How low can the lattice energy of rigid-ion ThNCl be, over all crystal structures?

Ions are modelled as classical hard spheres with central point charges: Th⁴⁺ of radius 1.05 Å, N³⁻ of radius 1.45 Å and Cl⁻ of radius 1.8 Å. Two ions that don't overlap have the energy Z_i Z_j/r, with r in Å, so the unit is e²/(4πε₀ Å), about 14.4 eV. The radii only define a model, which needn't reproduce a real compound. Bound E₀, the infimum of the Ewald energy per formula unit over all periodic arrangements with the composition ThNCl, at any density and with any cell.

Bounds are rounded outwards (lower ones down, upper ones up). Gaps come from the printed bounds.

Onsager spreads each charge over its ion's surface. By Newton's theorem no pair energy changes, and the total with the self-energies Z²/(2R) is a nonnegative field energy. So E₀ ≥ −(16/1.05 + 9/1.45 + 1/1.8)/2 ≈ −(15.2381 + 6.2069 + 0.5556)/2 ≥ −11.01. Shells of like sign may overlap, since that only lowers their repulsion. So the cations' shells can grow by δ if the anions' shrink by δ. The best δ solves 16/(1.05 + δ)² = 9/(1.45 − δ)² + 1/(1.8 − δ)², and δ = 0.36 gives E₀ ≥ −(16/1.41 + 9/1.09 + 1/1.44)/2 ≈ −(11.3475 + 8.2569 + 0.6944)/2 ≥ −10.15.

The contact distances are Th–Th 2.1, Th–N 2.5, Th–Cl 2.85, N–N 2.9, N–Cl 3.25, Cl–Cl 3.6, and the radius ratios are 0.72 and 0.58. Each structure type (or its antitype) below has its free parameters tuned within a range and is shrunk until ions touch. Only the nearest shells are listed.
type | N around Th | Cl around Th | touching, to 0.5% | volume (Å³) | E, at most
PbFCl (c/a = 1.4) | 4 at 2.50, 8 at 5.21 | 1 at 2.98, 1 at 3.42 | Th–N, Cl–Cl | 66.9 | −8.261
half-Heusler | 4 at 2.85, 12 at 5.46 | 4 at 2.85, 12 at 5.46 | Th–Cl | 71.3 | −7.603
The first is P4/nmm (origin choice 1) with a = 4.573 and c/a = 1.4, Th at (0, 1/2, 0.158), N at (0, 0, 0), Cl at (0, 1/2, 0.624).
The PbFCl type lies 1.889 above the better smearing bound. No shells overlap in it, so all of that is field energy.

More generally, replace each pair energy by a smooth h_ij(r) that is no larger beyond contact. If the matrix of Fourier transforms ĥ_ij(k) is positive semidefinite, the sum of h over all pairs and self-pairs is a sum of squares over k, so E₀ ≥ −[h_ThTh(0) + h_NN(0) + h_ClCl(0)]/2. A semidefinite program takes h_ij as a Gaussian-smoothed pair energy plus a polynomial in r² times a Gaussian, and interval arithmetic verifies it. Its dual is the relaxed optimum, a set of neighbour shells (uncertified, and counted only above 0.02 neighbours) that no crystal need have. Gaps are relative to the best lattice energy found.
method | N touching Th | Cl touching Th | h_ThTh(0), h_NN(0), h_ClCl(0) | lower bound | gap | seconds (per Gaussian width)
ionic radii | – | – | 15.238, 6.207, 0.556 | −11.01 | 33% | –
shifted radii | – | – | 11.348, 8.257, 0.694 | −10.15 | 23% | –
degree 3 | 8.31 | 1.76 | 10.677, 7.298, 0.611 | −9.30 | 13% | 0.4
degree 7 | 7.23 | 1.96 | 10.103, 7.439, 0.628 | −9.085 | 10% | 0.6
degree 15 | 7.18 | 1.92 | 10.136, 7.382, 0.622 | −9.070 | 9.8% | 1.2
degree 23 | 7.18 | 1.91 | 10.178, 7.341, 0.619 | −9.069 | 9.8% | 2.6
So −9.069 ≤ E₀ ≤ −8.261.

nearest shells | relaxed optimum | PbFCl type
Th around Th | 11.6 at 3.61, 8.85 at 5.14 | 4 at 3.81, 4 at 4.57
N around Th | 7.18 at 2.50, 19.3 at 4.75 | 4 at 2.50, 8 at 5.21
Cl around Th | 1.91 at 2.85, 4.77 at 5.19 | 1 at 2.98, 1 at 3.42
N around N | 8.92 at 2.90, 18.7 at 4.51 | 4 at 3.23, 4 at 4.57
Cl around N | 2.29 at 3.25, 2.34 at 4.90 | 4 at 3.32, 4 at 4.60
Cl around Cl | 8.27 at 5.12, 7.22 at 6.26 | 4 at 3.60, 4 at 4.57
Without the hard cores between like charges, the gap grows by less than a hundredth of itself.